A ladder of bounds on the lowest ¹Σ⁺, ³Σ⁺ and ³Π levels of BLiH⁷⁺ (line, R = 0.8 bohr)

Two electrons move in the continuum around fixed nuclei: B, Li and H lie on a line in that order, with spacing R, where R = 0.8. In atomic units Ĥ = h₁ + h₂ + 1/r₁₂, with h = −∇²/2 − 5/r_B − 3/r_Li − 1/r_H. Energies omit the nuclear repulsion, 3/0.8 + 15/0.8 + 5/1.6 = 25.625. The point group is C∞v, of whose rotations about the z axis only multiples of 45° are used to sort the states. In each of the sectors ¹Σ⁺ (totally symmetric), ³Σ⁺ and ³Π (transforming like x), the levels are E₀ ≤ E₁ ≤ …, with each multiplet counted once. Enclose E₀.

Bounds are rounded outwards (lower ones and ρ down, upper ones up). Percentage gaps come from the printed numbers.

The simplest bound unites the centres. With the hydrogen-like g_A = −∇²/2 − 9/r_A, h = (5/9)g_B + (1/3)g_Li + (1/9)g_H, so dropping the repulsion and filling each g's shells gives at least −81 for singlets (1s²) and −50.625 for triplets (1s 2s). The states of h below −2.02 are counted by the eigenvalues above 1 of its Birman–Schwinger kernel. Expanding that in 1950 Sturmians, with a bound on the rest, shows that eigenvalue number 30 is at most 0.965, so there are only 29: 9×σ + 6×π + 3×δ + φ. Gaussian orbitals |i⟩ approximate those, and 3×σ + 2×π more allow for correlation. Bounds on their residuals prove h ≥ Σ eᵢ|i⟩⟨i| − 2.02(1 − P), where P projects on all 36. These are the main ones used below, with their radius about the centre of charge, their mean inverse distance from each kind of centre (which shows where they sit) and their e:

orbital | √⟨r²⟩ | ⟨1/r_B⟩ | ⟨1/r_Li⟩ | ⟨1/r_H⟩ | e
1σ | 0.532 | 4.86 | 1.39 | 0.65 | −17.030
2σ | 0.603 | 1.59 | 3.27 | 1.18 | −11.099
1π | 0.899 | 1.40 | 1.21 | 0.71 | −6.888
3σ | 1.24 | 1.22 | 1.01 | 0.89 | −5.931
4σ | 1.2 | 1.21 | 1.13 | 1.37 | −5.508
5σ | 1.4 | 0.96 | 1.18 | 0.71 | −4.627
2π | 1.3 | 0.95 | 0.99 | 0.84 | −4.459
3π | 1.9 | 0.72 | 0.67 | 0.50 | −3.484
4π | 2.1 | 0.60 | 0.60 | 0.65 | −2.650

¹Σ⁺ has 12·13/2 (σ⊗σ) + 8·9/2 (π⊗π) + 3·4/2 (δ⊗δ) + 1·2/2 (φ⊗φ) = 121 configurations. ³Σ⁺ has 12·11/2 (σ⊗σ) + 8·7/2 (π⊗π) + 3·2/2 (δ⊗δ) = 97 configurations. ³Π has 12·8 (σ⊗π) + 8·3 (π⊗δ) + 3·1 (δ⊗φ) = 123 configurations. Without repulsion a configuration has its bare energy, the sum of its e. A state with an electron outside P is only known to lie above −17.030 − 2.02 = −19.050, a ceiling on every bound from these orbitals. Bazley's projection restores part of the repulsion: by Cauchy–Schwarz, 1/r₁₂ is at least the operator that is (Q r₁₂ Q)⁻¹ on a set Q of configurations and 0 elsewhere, so that replacement lowers every level.

Alone in Q, a configuration is lifted by 1/⟨r₁₂⟩, which is less than its true ⟨1/r₁₂⟩, while the others stay at their bare energies. The lowest few are:

sector | configuration | bare | ⟨r₁₂⟩ | bare + 1/⟨r₁₂⟩ | ⟨1/r₁₂⟩
¹Σ⁺ | (1σ)² | −17.030 − 17.030 = −34.060 | 0.4566 | −31.87 | 3.02
¹Σ⁺ | 1σ 2σ | −17.030 − 11.099 = −28.129 | 0.8141 | −26.90 | 1.67
¹Σ⁺ | 1σ 3σ | −17.030 − 5.931 = −22.961 | 1.152 | −22.09 | 1.23
¹Σ⁺ | 1σ 4σ | −17.030 − 5.508 = −22.538 | 1.287 | −21.76 | 1.13
³Σ⁺ | 1σ 2σ | −17.030 − 11.099 = −28.129 | 0.9144 | −27.04 | 1.24
³Σ⁺ | 1σ 3σ | −17.030 − 5.931 = −22.961 | 1.185 | −22.12 | 1.04
³Σ⁺ | 1σ 4σ | −17.030 − 5.508 = −22.538 | 1.302 | −21.77 | 0.939
³Σ⁺ | 1σ 5σ | −17.030 − 4.627 = −21.657 | 1.355 | −20.92 | 0.905
³Π | 1σ 1π | −17.030 − 6.888 = −23.918 | 0.9448 | −22.86 | 1.25
³Π | 1σ 2π | −17.030 − 4.459 = −21.489 | 1.350 | −20.75 | 0.899
³Π | 1σ 3π | −17.030 − 3.484 = −20.514 | 1.816 | −19.96 | 0.684
³Π | 1σ 4π | −17.030 − 2.650 = −19.680 | 2.081 | −19.20 | 0.586

With Q made of all configurations of the lowest orbitals (34 s in all), each sector's first two levels are bounded as follows:

orbitals | size of Q in ¹Σ⁺ | E₀ ≥ | E₁ ≥ | size of Q in ³Σ⁺ | E₀ ≥ | E₁ ≥ | size of Q in ³Π | E₀ ≥ | E₁ ≥
1 | 1 | −31.871 | −28.129 | 0 | −28.129 | −22.961 | 0 | −23.918 | −21.489
2 | 3 | −31.800 | −26.815 | 1 | −27.036 | −22.961 | 0 | −23.918 | −21.489
4 | 4 | −31.791 | −26.813 | 1 | −27.036 | −22.961 | 2 | −22.859 | −21.489
5 | 7 | −31.769 | −26.792 | 3 | −27.009 | −22.538 | 3 | −22.852 | −21.489
7 | 16 | −31.726 | −26.746 | 10 | −26.992 | −22.093 | 5 | −22.850 | −21.489
13 | 22 | −31.720 | −26.744 | 13 | −26.990 | −22.091 | 18 | −22.805 | −20.723
18 | 47 | −31.701 | −26.724 | 34 | −26.980 | −22.063 | 36 | −22.801 | −20.707
29 | 73 | −31.697 | −26.723 | 54 | −26.978 | −22.060 | 75 | −22.791 | −20.689
31 | 94 | −31.607 | −26.651 | 73 | −26.949 | −22.029 | 87 | −22.786 | −20.688
36 | 121 | −31.478 | −26.612 | 97 | −26.931 | −22.010 | 123 | −22.740 | −20.650

For a normalized ψ of K symmetrized correlated Gaussians, λ = ⟨Ĥ⟩ is an upper bound and r = (Ĥ − λ)ψ is the residual. If λ < ρ ≤ E₁, then (Ĥ − E₀)(Ĥ − ρ) ≥ 0, which gives Temple's E₀ ≥ λ − ‖r‖²/(ρ − λ). Even with half its kinetic energy, h is certified to stay above −32. So with T the electrons' kinetic energy and any s > 0, Ĥ + c ≥ (T + s)/2 for c = 64 + s/2. Dividing the product by Ĥ + c discounts the residual's short wavelengths, and gives the weighted bound E₀ ≥ λ − μ(ρ + c)/(ρ − λ) for a certified μ ≥ 2⟨r|(T + s)⁻¹|r⟩. Both norms are rounded up far enough to cover the rounding of λ.

¹Σ⁺ has ρ = −26.612, s = 20 and c = 74:

K | λ | ‖r‖² | μ | Temple's bound | weighted bound | seconds
4 | −30.914 | 200 | 0.484 | −77.5 | −36.246 | 0.2
8 | −31.142 | 108 | 0.137 | −55.0 | −32.576 | 0.4
16 | −31.203 | 64.9 | 0.0279 | −45.4 | −31.491 | 0.9
32 | −31.2140 | 30.4 | 0.00362 | −37.82 | −31.2513 | 2.0
64 | −31.21551 | 10.2 | 0.000345 | −33.44 | −31.21907 | 4.9
128 | −31.215635 | 4.08 | 2.29×10⁻⁵ | −32.102 | −31.215871 | 14
256 | −31.2156431 | 2.56 | 2.33×10⁻⁶ | −31.772 | −31.2156671 | 50

In the last row ρ − λ = 4.6036431, so the weighted bound subtracts 2.33×10⁻⁶·47.388/4.6036431 ≤ 0.0000240.

³Σ⁺ has ρ = −22.01, s = 20 and c = 74:

K | λ | ‖r‖² | μ | Temple's bound | weighted bound | seconds
4 | −26.594 | 160 | 0.456 | −61.5 | −31.766 | 0.1
8 | −26.806 | 105 | 0.154 | −48.7 | −28.476 | 0.3
16 | −26.877 | 62.8 | 0.0462 | −39.8 | −27.371 | 0.7
32 | −26.8985 | 34.5 | 0.00770 | −33.96 | −26.9804 | 1.8
64 | −26.90162 | 11.2 | 0.000715 | −29.20 | −26.90922 | 4.3
128 | −26.901902 | 4.90 | 6.29×10⁻⁵ | −27.91 | −26.902571 | 13
256 | −26.9019230 | 2.30 | 8.49×10⁻⁶ | −27.373 | −26.9020133 | 51

In the last row ρ − λ = 4.8919230, so the weighted bound subtracts 8.49×10⁻⁶·51.99/4.8919230 ≤ 0.0000903.

³Π has ρ = −20.65, s = 20 and c = 74 (its Gaussians also reach ³Φ, which Bazley's bound puts above −19.050):

K | λ | ‖r‖² | μ | Temple's bound | weighted bound | seconds
4 | −22.429 | 118 | 0.284 | −88.8 | −30.946 | 0.3
8 | −22.645 | 77.6 | 0.103 | −61.6 | −25.400 | 0.7
16 | −22.695 | 38.7 | 0.0259 | −41.7 | −23.371 | 1.6
32 | −22.706 | 22.5 | 0.00420 | −33.7 | −22.815 | 3.6
64 | −22.7081 | 8.61 | 0.000676 | −26.90 | −22.7257 | 8.6
128 | −22.70842 | 3.69 | 0.000137 | −24.51 | −22.71198 | 23
256 | −22.708470 | 3.06 | 3.33×10⁻⁵ | −24.20 | −22.709334 | 81

In the last row ρ − λ = 2.058470, so the weighted bound subtracts 3.33×10⁻⁵·53.35/2.058470 ≤ 0.000864.

Here are the lower bounds together. In brackets is each one's gap to the best upper bound, relative to the ionization energy (the ion's ground energy, from a separate trial function, less this level's upper bound: −17.025 + 31.215 = 14.190 for ¹Σ⁺, −17.025 + 26.901 = 9.876 for ³Σ⁺, −17.025 + 22.708 = 5.683 for ³Π).

method | ¹Σ⁺ | ³Σ⁺ | ³Π
united centres | −81 (351%) | −50.625 (240%) | −50.625 (491%)
bare | −34.060 (20%) | −28.129 (12%) | −23.918 (21%)
Bazley, one configuration | −31.871 (4.6%) | −27.036 (1.4%) | −22.860 (2.7%)
Bazley, 36 orbitals | −31.478 (1.8%) | −26.931 (0.29%) | −22.740 (0.55%)
Temple | −31.772 (3.9%) | −27.373 (4.8%) | −24.20 (26%)
weighted | −31.2156671 (0.00017%) | −26.9020133 (0.00091%) | −22.709334 (0.015%)
E₀ ∈ | [−31.2156671, −31.2156431] | [−26.9020133, −26.9019230] | [−22.709334, −22.708470]

³Σ⁺ − ¹Σ⁺ is in [4.3136298, 4.3137441], and the first row whose bound on ³Σ⁺ proves that order is "bare". ³Π − ¹Σ⁺ is in [8.5063091, 8.5071971], and the first row whose bound on ³Π proves that order is "bare". Adding 25.625 for the centres puts ¹Σ⁺ above −5.591, at least 16.381 above separated ground-state B³⁺ + Li³⁺ + H⁺ (at most −(5 − 5/16)² ≤ −21.972, by a screened 1s² trial function). Adding 25.625 for the centres puts ³Σ⁺ above −1.278, at least 15.722 above separated ground-state B⁴⁺ + Li²⁺ + H⁺ (−25/2 − 9/2 = −17). The lowest triplet is ³Σ⁺, as the same methods give ³Π ≥ −22.709334, ³Δ ≥ −20.145 and at least −19.050 in every other sector. The last trial functions have these means, which are not bounds (Σ runs over the electrons, and equivalent centres are averaged):

state | kinetic energy | r₁₂ | 1/r₁₂ | Σ1/r_B | Σ1/r_Li | Σ1/r_H
¹Σ⁺ | 20.989 | 0.518 | 2.649 | 8.944 | 2.931 | 1.342
³Σ⁺ | 19.480 | 0.944 | 1.196 | 6.377 | 4.608 | 1.869
³Π | 15.673 | 1.02 | 1.154 | 6.087 | 2.573 | 1.382